Bounds on ground-state correlations in the Hubbard model on a chain with hexagons and five sites per cell at n = 1

Spin-½ electrons move on an infinite one-dimensional lattice with sites A, B, C, D and E in each cell. Each cell's bonds, with the far end's cell offset in brackets, are of four types:
  α: A–B
  β: A–D, C–A(1)
  γ: A–E
  δ: B–C, D–B(1)
Coordination numbers are 4 for A, 3 for B, 2 for C and D, and 1 for E.

  H = −Σ_bonds t T_ij + Σ_sites (U/2) q_i²,

with T_ij = Σ_σ (c†_iσ c_jσ + h.c.) and q_i = n_i − 1. Here t = 1 and U = 6. There is n = 1 electron per site, and e is the ground-state energy per site. What can be proved about ⟨q(A0)²⟩ and ⟨T(A0,D0)⟩ and about other local means, in any ground state averaged over the translations and point symmetries of H? Sites are named by position, so B1 is site B of cell 1.

Bounds and proved ranges are rounded outwards (lower ends down, upper ends up). Percentages and ratios come from the printed numbers.

Averaging also over spin rotations and the particle–hole symmetry changes none of the means bounded here. The state's expectation values (moments) have the given density, and obey four more kinds of constraint. Minimizing and maximizing a mean over all symmetric moments that do so is a semidefinite program, whose dual certifies the range.

Positivity: ⟨O†O⟩ ≥ 0 for every O on one bond, and for all linear combinations of the following. Operators are taken from windows: those of radius 0 to 2, counted in bonds, around the sites A0 D0 hold 2, 6 and 11 sites. The largest supplies c_i; b_i. That of radius 1 supplies S_i; {n_i, n_i²}; c_i c_i; c†_i c_j; c_i c_j; q_i c_j; S_i c_j; c†_i c_j c_j; S_i S_j; S_i c_l; q_i c_l. Here a pair i, j is a bond; l is two bonds from i; b_iσ = (2n_i,−σ − 1)c_iσ; S is the spin. Adjoints and all spin components are included. Positivity is also imposed for all O on the sites A0 B0 E0 and A0 D0 B1. These involve 804 moments and give e ≥ −0.5120.

Energy: a ground state lies below every trial state. Uncorrelated sites, filled at random so as to minimize just the on-site terms, have energy 0. A Hartree–Fock state in a doubled cell (local spins up to 0.47, hardly any net spin) gives e ≤ −0.3806. Matrix-product states of bond dimension 16, 40 and 100 give e ≤ −0.4465, −0.4529 and −0.4544. So the moments' energy is held below −0.4544.

Stationarity: ⟨[H, O]⟩ = 0 for every number-conserving O. A search among O of low degree gave 37 independent equations with no new moments, raising the bound to −0.5086. Of six simple examples, the three most violated without stationarity follow. We write P_ij = c†_i↑ c†_i↓ c_j↓ c_j↑ + h.c., X_ij = Σ_σ (c†_iσ c_jσ + h.c.)(n_i,−σ − ½), Y_ij = Σ_σ (c†_iσ c_jσ + h.c.)(n_i,−σ − n_j,−σ)², S_ij = ½ c†_i σ c_j + h.c. (σ being the Pauli matrices) and R_kij = c†_k↑ c†_k↓ (c_i↓ c_j↑ + c_j↓ c_i↑) + h.c.
O = Σ_σ (n_i,−σ − ½) c†_iσ c_jσ − h.c., with i = A0, j = E0, gives after merging equivalent terms
  −1 + 2⟨q(A0)²⟩ − ⟨q(A0) q(E0)⟩ + 4⟨S(A0)·S(E0)⟩ + 2⟨P(A0,E0)⟩ + 3⟨Y(A0,E0)⟩ − 0.5⟨q(A0) T(B0,E0)⟩ + 2⟨S(A0)·S(B0,E0)⟩ + ⟨R(A0,B0,E0)⟩ − ⟨q(A0) T(D0,E0)⟩ + 4⟨S(A0)·S(D0,E0)⟩ + 2⟨R(A0,D0,E0)⟩ = 0.
From the best trial state's unrounded means these terms are about −1.00000, 0.36234, 0.05248, −1.47968, 0.10496, 2.07900, 0.04340, −0.16992, 0.08680, 0.09372, −0.36148 and 0.18744, with sum −0.00094. Without stationarity, the moments found at the lowest and highest ⟨q(A0)²⟩ make it −1.45 and 1.25.
O = Σ_σ (n_i,−σ − ½) c†_iσ c_jσ − h.c., with i = A0, j = B0, gives after merging equivalent terms
  −1 + 2⟨q(A0)²⟩ − ⟨q(A0) q(B0)⟩ + 4⟨S(A0)·S(B0)⟩ + 2⟨P(A0,B0)⟩ + 3⟨Y(A0,B0)⟩ + 2⟨X(A0,C0)⟩ − ⟨q(A0) T(B0,D0)⟩ + 4⟨S(A0)·S(B0,D0)⟩ + 2⟨R(A0,B0,D0)⟩ − 0.5⟨q(A0) T(B0,E0)⟩ + 2⟨S(A0)·S(B0,E0)⟩ + ⟨R(A0,B0,E0)⟩ = 0.
From the best trial state's unrounded means these terms are about −1.00, 0.36, 0.03, −0.72, 0.07, 1.33, 0.07, 0.08, −0.33, 0.15, 0.04, −0.17 and 0.09, which cancel to two decimals. Without stationarity, the moments found at the lowest and highest ⟨q(A0)²⟩ make it −1.26 and 1.38.
O = Σ_σ (n_i,−σ − ½) c†_iσ c_jσ − h.c., with i = A1, j = D1, gives after merging equivalent terms
  −1 + 2⟨q(A1)²⟩ − ⟨q(A1) q(D1)⟩ + 4⟨S(A1)·S(D1)⟩ + 2⟨P(A1,D1)⟩ + 3⟨Y(A1,D1)⟩ + ⟨X(A1,B2)⟩ − 0.5⟨q(A1) T(B1,D1)⟩ + 2⟨S(A1)·S(B1,D1)⟩ + ⟨R(A1,B1,D1)⟩ − 0.5⟨q(A1) T(D1,E1)⟩ + 2⟨S(A1)·S(D1,E1)⟩ + ⟨R(A1,D1,E1)⟩ − 0.5⟨q(A1) T(C0,D1)⟩ + 2⟨S(A1)·S(C0,D1)⟩ + ⟨R(A1,C0,D1)⟩ = 0.
Without stationarity, the moments found at the lowest and highest ⟨q(A0)²⟩ make it −1.36 and 1.24.

Stability: the state is a ground state of H − μN for some chemical potential μ, so ⟨O†[H − μN, O]⟩ ≥ 0. This is imposed for linear combinations of one-site operators from the window of radius 1. Particle–hole symmetry allows μ = 0, so they may add or remove particles. For Hermitian O it is the sum rule ⟨[O, [H, O]]⟩ ≥ 0:
  O = q(A0) gives ⟨T(A0,B0)⟩ + 2⟨T(A0,D0)⟩ + ⟨T(A0,E0)⟩ ≥ 0.

The table has the proved ranges as constraints are added, and then as some are weakened again.
constraints | ⟨q(A0)²⟩ | ⟨T(A0,D0)⟩ | seconds
single bonds and energy | 0.002 to 0.810 | −0.597 to 2.000 | 0.1
positivity and energy | 0.068 to 0.361 | 0.248 to 1.086 | 3
+ stationarity | 0.137 to 0.285 | 0.326 to 0.948 | 3
+ stability | 0.137 to 0.281 | 0.326 to 0.948 | 3
all four, with the mean-field ceiling −0.3806 | 0.092 to 0.346 | 0.071 to 1.031 | 3
no energy ceiling | 0.000 to 0.377 | −0.125 to 1.075 | 3
no energy ceiling and no stability | 0.000 to 1.000 | −1.171 to 1.174 | 2
For ⟨q(A0)²⟩, stationarity narrows the range by 49%, and stability then narrows it by 2.7%. With no ceiling it is 2.6 times as wide, and there stability cuts 62% of the range. For ⟨T(A0,D0)⟩, stationarity narrows the range by 26%. With no ceiling it is 1.9 times as wide, and there stability cuts 49% of the range.

With all constraints, the proved ranges are these, beside uncertified values.
mean | bonds apart | proved range | best trial state | mean field
⟨q(A0)²⟩ | 0 | 0.137 to 0.281 | 0.181 | 0.182
⟨q(D0)²⟩ | 0 | 0.080 to 0.188 | 0.111 | 0.098
⟨q(E0)²⟩ | 0 | 0.007 to 0.114 | 0.064 | 0.051
⟨q(B0)²⟩ | 0 | 0.083 to 0.295 | 0.155 | 0.143
⟨T(A0,D0)⟩ | 1 | 0.326 to 0.948 | 0.636 | 0.597
⟨T(A0,E0)⟩ | 1 | 0.095 to 1.084 | 0.769 | 0.611
⟨T(A0,B0)⟩ | 1 | 0.092 to 0.993 | 0.560 | 0.582
⟨T(D0,B1)⟩ | 1 | 0.553 to 1.051 | 0.768 | 0.618
⟨S(A0)·S(D0)⟩ | 1 | −0.406 to 0.036 | −0.247 | −0.212
⟨S(A0)·S(B0)⟩ | 1 | −0.474 to 0.169 | −0.180 | −0.200
⟨S(A0)·S(E0)⟩ | 1 | −0.610 to 0.170 | −0.370 | −0.224
⟨S(D0)·S(B1)⟩ | 1 | −0.553 to −0.129 | −0.354 | −0.225
⟨q(A0) q(B0)⟩ | 1 | −0.119 to 0.051 | −0.033 | −0.042
⟨q(D0) q(B1)⟩ | 1 | −0.107 to −0.017 | −0.052 | −0.048
⟨q(A0) q(D0)⟩ | 1 | −0.087 to −0.007 | −0.040 | −0.045
⟨q(A0) q(E0)⟩ | 1 | −0.084 to 0.004 | −0.052 | −0.047

The sign of the spin correlation is antiferromagnetic for ⟨S(D0)·S(B1)⟩, and left open for ⟨S(A0)·S(D0)⟩, ⟨S(A0)·S(B0)⟩ and ⟨S(A0)·S(E0)⟩. The ranges prove, for instance, ⟨q(A0)²⟩ > ⟨q(E0)²⟩. They exclude none of the mean-field values. The energy itself is known to 12% of the 0.4544 gained over the uncorrelated sites: −0.5086 ≤ e ≤ −0.4544.